Magnetization curves of an Ising model on the ruby lattice, with J₁, J₂, J₄ and J₅

The infinite ruby lattice has sites (−1,−1), (2,−1), (1,1), (3,1), (−1,2), (1,3), repeated with periods (5,0) and (0,5), with metric R² = x² + xy + y². Each site has a spin σ = ±1, and H = Σ J σᵢσⱼ, counting each pair once, with couplings labelled by symmetry class.

class | R² | example | pairs per site
1 | 3 | (2,−1) to (1,1) | 1
2 | 4 | (1,1) to (3,1) | 1
4 | 9 | (−2,1) to (1,1) | 1
5 | 12 | (−1,−1) to (1,1) | 1/2

Bound the least energy per site E₀ at each magnetization M from 0 to 1, for (J₁, J₂, J₄, J₅) = (10, −5, 3, 3), (10, −7, 8, 9), (10, 3, 9, 11), (12, −2, 5, 2) and (12, −8, 3, 1).

With spatial averages M = ⟨σ⟩ and C = ⟨σᵢσⱼ⟩, the energy per site is E = J₁C₁ + J₂C₂ + J₄C₄ + (1/2)J₅C₅. An inequality that holds in every state of a small cluster can be averaged over all the cluster's symmetry images. That makes it a linear constraint on these moments in any configuration, periodic or not. Below, a, b, c, … are the values on a cluster's sites, in order, and brackets give the classes of their pairs. Coexisting domains of two structures attain the chord between their points (M, E). Kanamori's method proves a chord to be E₀ by writing E minus the chord as a sum of nonnegative terms.

For (10, −5, 3, 3), E = 10C₁ − 5C₂ + 3C₄ + (3/2)C₅. A search of periodic cells suggests these structures, with moments (M, C₁, C₂, C₄, C₅):
I: σ = −1 only where x ≡ 2, 4 mod 5 (6-site cell); (0, −1, 1, 1, −1); E = −27/2
II: σ = −1 only where y ≡ 1, 3, 7, 9 mod 15 (18-site cell); (1/3, −1/3, 1, 1/9, 1/9); E = −47/6
III: σ = −1 only at (1,1), (3,1), (1,3), with periods (5,5), (−5,10) (18-site cell); (2/3, 1/3, 1, 1/3, 1/3); E = −1/6
IV: σ = +1 everywhere; (1, 1, 1, 1, 1); E = 19/2

On the pair a (2,−1), b (1,1) [in class 1], L₁ = ⟨(1−a)(1−b)⟩ = 1 − 2M + C₁ ≥ 0.
On the 4-site cluster a (2,−1), b (−2,1), c (1,1), d (−1,2) [ac, bd, cd in class 1; ad, bc in 4; ab in 5], ⟨(a+b+c+d−1)²⟩ = 5 − 8M + 6C₁ + 4C₄ + 2C₅ ≥ 1, as the sum is odd, so L₂ = 2 − 4M + 3C₁ + 2C₄ + C₅ ≥ 0.
Chord I–II is exact, as E − (17M − 27/2) = (11/2)L₁ + (3/2)L₂ + 5(1 − C₂) ≥ 0.
On the regular hexagon a (1,−2), b (−1,−1), c (2,−1), d (−2,1), e (1,1), f (−1,2) [ab, ac, bd, ce, df, ef in 1; ad, ae, bc, bf, cf, de in 4; af, be, cd in 5], ⟨(a+b+c+d+e+f−3)²⟩ = 15 − 36M + 12C₁ + 12C₄ + 6C₅ ≥ 1, so L₃ = 7 − 18M + 6C₁ + 6C₄ + 3C₅ ≥ 0.
Chord II–III is exact, as E − (23M − 31/2) = 7L₁ + (1/2)L₃ + 5(1 − C₂) ≥ 0.
On (−1,−1), (1,1) [in class 5], L₄ = ⟨(1−a)(1−b)⟩ = 1 − 2M + C₅ ≥ 0.
On (−2,1), (1,1) [in class 4], L₅ = ⟨(1−a)(1−b)⟩ = 1 − 2M + C₄ ≥ 0.
Chord III–IV is exact, as E − (29M − 39/2) = 10L₁ + (3/2)L₄ + 3L₅ + 5(1 − C₂) ≥ 0.

So in a field, with energy E − hM, M = 0 for 0 < h < 17, M = 1/3 for 17 < h < 23, M = 2/3 for 23 < h < 29 and M = 1 for h > 29. A linear program at fixed M also bounds E₀, starting from the range that the one-site moment leaves each term alone (Fréchet's inequalities). The table gives its bound at the M of I, II and III as larger clusters are admitted, and the worst gap there, relative to the 27/2 by which I beats a random arrangement with the same M, which has E = 0.

M | 0 | 1/3 | 2/3 | gap
each term alone (Fréchet) | −39/2 | −59/6 | −1/6 | 44%
plus L on ≤ 4 sites | −27/2 | −47/6 | −1/6 | 0
plus L on ≤ 6 sites | −27/2 | −47/6 | −1/6 | 0

For (10, −7, 8, 9), E = 10C₁ − 7C₂ + 8C₄ + (9/2)C₅. The candidates are:
I: M = 0, E = −27/2
V: σ = −1 only at (4,−3), (2,−1), (4,−1), (−1,2), (−3,4), (−1,4), with periods (5,5), (−5,10) (18-site cell); (1/3, −1/3, 1, 1/3, −1/3); E = −55/6
III: M = 2/3, E = 1/2
IV: M = 1, E = 31/2

On the sites of L₃, ⟨(a+b+c+d+e+f−1)²⟩ = 7 − 12M + 12C₁ + 12C₄ + 6C₅ ≥ 1, so L₆ = 1 − 2M + 2C₁ + 2C₄ + C₅ ≥ 0.
Chord I–V is exact, as E − (13M − 27/2) = 2L₁ + (1/2)L₄ + 4L₆ + 7(1 − C₂) ≥ 0.
Chord V–III is exact, as E − (29M − 113/6) = 2L₁ + (4/3)L₃ + (1/2)L₄ + 7(1 − C₂) ≥ 0.
Chord III–IV is exact, as E − (45M − 59/2) = 10L₁ + (9/2)L₄ + 8L₅ + 7(1 − C₂) ≥ 0.
So M = 0 for 0 < h < 13, M = 1/3 for 13 < h < 29, M = 2/3 for 29 < h < 45 and M = 1 for h > 45. At M = 0 the linear program's bound, with Fréchet's inequalities always kept, drops from −27/2 to −97/6 without L₆. No other single L matters there.

For (10, 3, 9, 11), E = 10C₁ + 3C₂ + 9C₄ + (11/2)C₅. The candidates are:
VI: σ = −1 only where y ≡ 1, 4, 7, 8 mod 10 (12-site cell); (0, −1, −1/3, 1, −1); E = −15/2
VII: σ = −1 only where 2x − y ≡ 1, 4 mod 10 (12-site cell); (1/3, −1/3, −1/3, 1/3, −1/3); E = −19/6
VIII: σ = −1 only where x ≡ 3 mod 5 (6-site cell); (2/3, 1/3, 1/3, 1/3, 1/3); E = 55/6
IV: M = 1, E = 55/2

On (1,1), (3,1), (1,3) [all pairs in class 2], (a+b+c)² ≥ 1 gives L₇ = 1 + 3C₂ ≥ 0.
Chord VI–VII is exact, as E − (13M − 15/2) = L₁ + L₄ + (9/2)L₆ + L₇ ≥ 0.
On (1,1), (3,1) [in class 2], L₈ = ⟨(1−a)(1−b)⟩ = 1 − 2M + C₂ ≥ 0.
Chord VII–VIII is exact, as E − (37M − 31/2) = L₁ + (3/2)L₃ + L₄ + 3L₈ ≥ 0.
Chord VIII–IV is exact, as E − (55M − 55/2) = 10L₁ + (11/2)L₄ + 9L₅ + 3L₈ ≥ 0.
So M = 0 for 0 < h < 13, M = 1/3 for 13 < h < 37, M = 2/3 for 37 < h < 55 and M = 1 for h > 55. At M = 0 the linear program's bound drops from −15/2 to −73/6 without L₆ and −19/2 without L₇. No other single L matters there.

For (12, −2, 5, 2), E = 12C₁ − 2C₂ + 5C₄ + C₅. The candidates are:
I: M = 0, E = −10
IX: σ = −1 only at (−1,−8), (4,−8), (11,−7), (−3,−6), (−1,−6), (2,−6), (4,−6), (−7,−4), (6,−4), (8,−4), (11,−4), (−1,−3), (6,−2), (11,−2), (−3,−1), (−1,−1), (−7,1), (1,1), (3,1), (6,1), (8,1), (11,1), (1,3), (6,3), (11,3), (−3,4), (−7,6), (−1,7), (4,7), (9,7), (−3,9), (−1,9), (2,9), (4,9), (7,9), (9,9), (−7,11), (11,11), with periods (20,0), (0,20) (96-site cell); (5/24, −7/12, 11/12, 1/6, 1/4); E = −31/4
X: σ = −1 only at (−3,−6), (−1,−6), (2,−6), (4,−6), (6,−4), (8,−4), (−1,−3), (6,−2), (−3,−1), (−1,−1), (1,1), (3,1), (6,1), (8,1), (1,3), (6,3), (−6,4), (−4,6), (−1,7), (4,7), with periods (15,0), (0,15) (54-site cell); (7/27, −13/27, 23/27, −1/27, 5/9); E = −64/9
XI: σ = −1 only where 9x − y ≡ 1, 3, 7, 13, 17, 19 mod 20 (24-site cell); (1/3, −1/3, 2/3, −1/3, 1); E = −6
XII: σ = −1 only where 9x − y ≡ 1, 3, 17, 19 mod 20 (24-site cell); (1/2, 0, 1, 0, 2/3); E = −4/3
III: M = 2/3, E = 4
IV: M = 1, E = 16

On (−2,1), (1,1), (−1,2) [ac, bc in 1; ab in 4], (a+b+c)² ≥ 1 gives L₉ = 1 + 2C₁ + C₄ ≥ 0.
On a (1,−2), b (6,−2), c (2,−1), d (4,−1), e (−2,1), f (1,1), g (3,1), k (6,1), l (−1,2), m (4,2), o (1,3), p (−1,4), r (2,4), s (−2,6), t (1,6), add these lines, whose means follow the arrows:
  −3(a + b + c + d + e + k + l + m + p + r + s + t) − 4(f + g + o) → −48M
  9(ac + bd + el + km + ps + rt) + 3(cf + dg + fl + gm + op + or) → 72C₁
  −4(fg + fo + go) − 18(cd + lp + mr) → −66C₂
  6(cl + dm + pr) + 3(af + bg + ef + gk + os + ot) − 6(ae + bk + st) → 18C₄
  −3(al + bm + ce + dk + pt + rs) → −18C₅
  6(ab + es + kt) − 6(cr + dp + lm) → 0, in a further class 8′, with R² = 25
Over 2¹⁵ states the least sum is −114, so L₁₀ = 19 − 8M + 12C₁ − 11C₂ + 3C₄ − 3C₅ ≥ 0.
Chord I–IX is not proved: E − ((54/5)M − 354/35) = 4L₁ + (41/35)L₆ + (87/35)L₉ + (2/35)L₁₀ + (48/35)(1 − C₂) ≥ 0 falls 4/35 short, at moments (1/7, −5/7, 1, 3/7, −1/7) for which no structure was found.
Chord IX–X is exact, as E − ((138/11)M − 114/11) = 4L₁ + (17/11)L₆ + (15/11)L₉ + (2/11)L₁₀ ≥ 0.
On a (2,−1), b (4,−1), c (1,1), d (3,1), e (−1,2), f (4,2), g (1,3), k (−1,4), l (2,4), add:
  −2(c + d + g) − 3(a + b + e + f + k + l) → −24M
  3(ac + bd + ce + df + gk + gl) → 18C₁
  −2(cd + cg + dg) − 6(ab + ek + fl) → −24C₂
  6(ae + bf + kl) → 18C₄
Over 2⁹ states the least sum is −36, so L₁₁ = 6 − 4M + 3C₁ − 4C₂ + 3C₄ ≥ 0.
Chord X–XI is exact, as E − (15M − 11) = (11/2)L₁ + L₆ + (3/2)L₉ + (1/2)L₁₁ ≥ 0.
Chord XI–XII is exact, as E − (28M − 46/3) = (17/2)L₁ + (1/3)L₃ + (3/2)L₅ + (1/2)L₁₁ ≥ 0.
Chord XII–III is exact, as E − (32M − 52/3) = 10L₁ + (1/3)L₃ + 3L₅ + 2(1 − C₂) ≥ 0.
Chord III–IV is exact, as E − (36M − 20) = 12L₁ + L₄ + 5L₅ + 2(1 − C₂) ≥ 0.
So M = 7/27 for 138/11 < h < 15, M = 1/3 for 15 < h < 28, M = 1/2 for 28 < h < 32, M = 2/3 for 32 < h < 36 and M = 1 for h > 36. This leaves out the structures next to an unproved chord. At M = 0 the linear program's bound drops from −10 to −129/11 without L₉. No other single L matters there.

For (12, −8, 3, 1), E = 12C₁ − 8C₂ + 3C₄ + (1/2)C₅. The candidates are:
I: M = 0, E = −35/2
XIII: σ = −1 only where 19x − y ≡ 1, 3, 6, 8, 12, 14, 26, 28, 32, 34, 37, 39 mod 40 (48-site cell); (1/4, −1/2, 1, 1/6, 1/6); E = −161/12
II: M = 1/3, E = −209/18
XII: M = 1/2, E = −23/3
III: M = 2/3, E = −17/6
IV: M = 1, E = 15/2

Chord I–XIII is not proved: E − ((49/3)M − 743/42) = 7L₁ + (11/14)L₆ + (8/7)L₉ + (2/21)L₁₀ + (146/21)(1 − C₂) ≥ 0 falls 4/21 short, at moments (1/7, −5/7, 1, 3/7, −1/7) for which no structure was found.
Chord XIII–II is exact, as E − ((65/3)M − 113/6) = 9L₁ + (1/2)L₆ + (2/3)L₁₁ + (16/3)(1 − C₂) ≥ 0.
Chord II–XII is exact, as E − ((71/3)M − 39/2) = 9L₁ + (1/6)L₃ + (2/3)L₁₁ + (16/3)(1 − C₂) ≥ 0.
Chord XII–III is exact, as E − (29M − 133/6) = 11L₁ + (1/6)L₃ + 2L₅ + 8(1 − C₂) ≥ 0.
Chord III–IV is exact, as E − (31M − 47/2) = 12L₁ + (1/2)L₄ + 3L₅ + 8(1 − C₂) ≥ 0.
So M = 1/3 for 65/3 < h < 71/3, M = 1/2 for 71/3 < h < 29, M = 2/3 for 29 < h < 31 and M = 1 for h > 31. This leaves out the structures next to an unproved chord. At M = 0 the linear program's bound drops from −35/2 to −323/18 without L₉. No other single L matters there.

The searches whose results were kept took 1 s.